Order of two Bloch levels at Γ in a hexagonal lattice with plane group p31m

A particle in the infinite continuum has H = −∇² + V, with

V = 0.6 C₁ − 0.6 C₂ + 0.4 C₃
C₁ = cos x + cos y + cos(x − y)
C₂ = sin(2x − y) − sin(x − 2y) − sin(x + y)
C₃ = sin(3x − 2y) + sin(3x − y) − sin(2x − 3y) − sin(2x + y) − sin(x − 3y) − sin(x + 2y)

The coordinates are the phases bᵢ·r of the cell's reciprocal basis, so ∇² = ∂x² + ∂x∂y + ∂y², with energies in units of ħ²b₁²/2m. Reciprocal vectors G = (h, j) have integer entries, and |G|² = h² + hj + j².

At Bloch vector k = (0, 0), sector A is odd under (x, y) → (−x, −x + y) and (y, x). Sector B is even under (−x, −x + y) and (y, x). Bound their lowest levels, E_A and E_B, and Δ = E_B − E_A.

Bounds are rounded outwards (lower ones down, upper ones up), and each term in a sum's upper bound is rounded up. Percentages, and bounds on Δ for this V, come from the printed numbers.

Term by term V ≥ −(0.6×3 + 0.6×3 + 0.4×6) = −6, and subdividing the cell proves V ≥ v = −2.71.

Sector A has symmetrized waves of kinetic energy 1, 4, 7, …, of which four are needed.

function | kinetic energy t | mean square
f₁ = sin x − sin y − sin(x − y) | 1 | 3/2
f₂ = sin 2x − sin 2y − sin(2x − 2y) | 4 | 3/2
f₃ = cos(3x − 2y) − cos(3x − y) − cos(2x − 3y) + cos(2x + y) + cos(x − 3y) − cos(x + 2y) | 7 | 3
f₄ = cos(4x − 3y) − cos(4x − y) − cos(3x − 4y) + cos(3x + y) + cos(x − 4y) − cos(x + 3y) | 13 | 3

C₁f₁ = −f₁ + (1/2) f₂
C₂f₁ = (1/2) f₃
C₃f₁ = −(1/2) f₃ + (1/2) f₄
Vf₁ = −0.6 f₁ + 0.3 f₂ − 0.5 f₃ + 0.2 f₄

So f₁ has energy θ = 1 − 0.6 = 0.4, and squared couplings (after normalization) w₂ = 0.3² = 0.09, w₃ = 0.5²×2 = 0.5 and w₄ = 0.2²×2 = 0.08. W = V − v is nonnegative with mean 2.11 in f₁, so Cauchy–Schwarz gives W ≥ |Wf₁⟩⟨Wf₁|/⟨f₁, Wf₁⟩ (Aronszajn). This rank-one term lifts the lowest level of −∇² + v from −1.71 to at least E, for any E between that and the next level, 1.29, at which Σ w/(t + v − E) ≤ 2.11²/(E + 1.71) − 2.11. At E = 0.2 the left side is 0.09/1.09 + 0.5/4.09 + 0.08/10.09 ≤ 0.083 + 0.123 + 0.008 = 0.214 and the right is at least 0.22, so E_A ≥ 0.2. V averages −0.3 in f₃, so f₁ + u f₃ has energy (0.4 − 2 u + 13.4 u²)/(1 + 2 u²), and u = 0.078 gives E_A ≤ 0.33.

Sector B starts at t = 0, 1, 3, …, of which four are needed.

function | t | mean square
g₁ = 1 | 0 | 1
g₂ = cos x + cos y + cos(x − y) | 1 | 3/2
g₃ = sin(2x − y) − sin(x − 2y) − sin(x + y) | 3 | 3/2
g₄ = sin(3x − 2y) + sin(3x − y) − sin(2x − 3y) − sin(2x + y) − sin(x − 3y) − sin(x + 2y) | 7 | 3

C₁g₁ = g₂
C₂g₁ = g₃
C₃g₁ = g₄
Vg₁ = 0.6 g₂ − 0.6 g₃ + 0.4 g₄

Here θ = 0, and w₂ = 0.6²×(3/2) = 0.54, w₃ = 0.6²×(3/2) = 0.54 and w₄ = 0.4²×3 = 0.48. Now W has mean 2.71, and E = −1.82 lies between −2.71 and −1.71. The sum is 0.54/0.11 + 0.54/2.11 + 0.48/6.11 ≤ 4.910 + 0.256 + 0.079 = 5.245, against 2.71²/0.89 − 2.71 ≥ 5.541, so E_B ≥ −1.82. V averages 0.6 in g₂, so g₁ + u g₂ has energy (1.8 u + 2.4 u²)/(1 + 1.5 u²), and u = −0.32 gives E_B ≤ −0.28.

So far −2.15 ≤ Δ ≤ −0.48, which already puts B lower. Now let P project on a sector's n functions of least kinetic energy, listed above or not. Ritz's upper bound ignores the rest. Schur's lower bound keeps the couplings to them, but lowers V to −2.71 among them. Aronszajn's lowers W = V + 2.71 ≥ 0 to WP(PWP)⁻¹PW, and also bounds the second level, which Temple's inequality needs.

sector | n | Ritz (upper) | Schur | Aronszajn | Temple | (upper − best lower)/splitting | time
A | 1 | 0.40 | 0.18 | 0.20 | −0.28 | 23% | 3 ms
A | 4 | 0.305 | 0.292 | 0.293 | 0.271 | 1.4% | 3 ms
A | 10 | 0.29517 | 0.29499 | 0.29500 | 0.29414 | 0.019% | 4 ms
A | 22 | 0.29501417 | 0.29501392 | 0.29501393 | 0.29501141 | 2.7×10⁻⁵% | 4 ms
B | 1 | 0.00 | −2.03 | −1.82 | no bound | 207% | 3 ms
B | 4 | −0.48 | −0.64 | −0.62 | −0.91 | 16% | 3 ms
B | 10 | −0.5794 | −0.5848 | −0.5844 | −0.6095 | 0.57% | 4 ms
B | 22 | −0.5838938 | −0.5839032 | −0.5839030 | −0.5840335 | 0.0010% | 4 ms

Hence −0.87891717 ≤ Δ ≤ −0.87890773, and B is lower. Among all the levels at this k (uncertified), E_A is band 4 and E_B is band 1.

First-order perturbation theory gives Δ = −0.4. Second order gives 0.4 − 0.09/3 − 0.5/6 − 0.08/12 ≈ 0.280 for A, which is provably too low, by about 1.7% of |Δ|. For B it gives 0 − 0.54/1 − 0.54/3 − 0.48/7 ≈ −0.789, which is provably too low, by about 23% of |Δ|.

With λV in place of V, the two unrounded second-order sums predict Δ ≈ −1 + 0.6 λ − 0.6686 λ².

λ | predicted | certified Δ
−1 | −2.27 | [−2.13, −2.12]
0.25 | −0.892 | [−0.890, −0.889]
0.5 | −0.867 | [−0.844, −0.843]
1 | −1.07 | [−0.879, −0.878]
2 | −2.47 | [−1.24, −1.23]
4 | −9.30 | [−2.42, −2.41]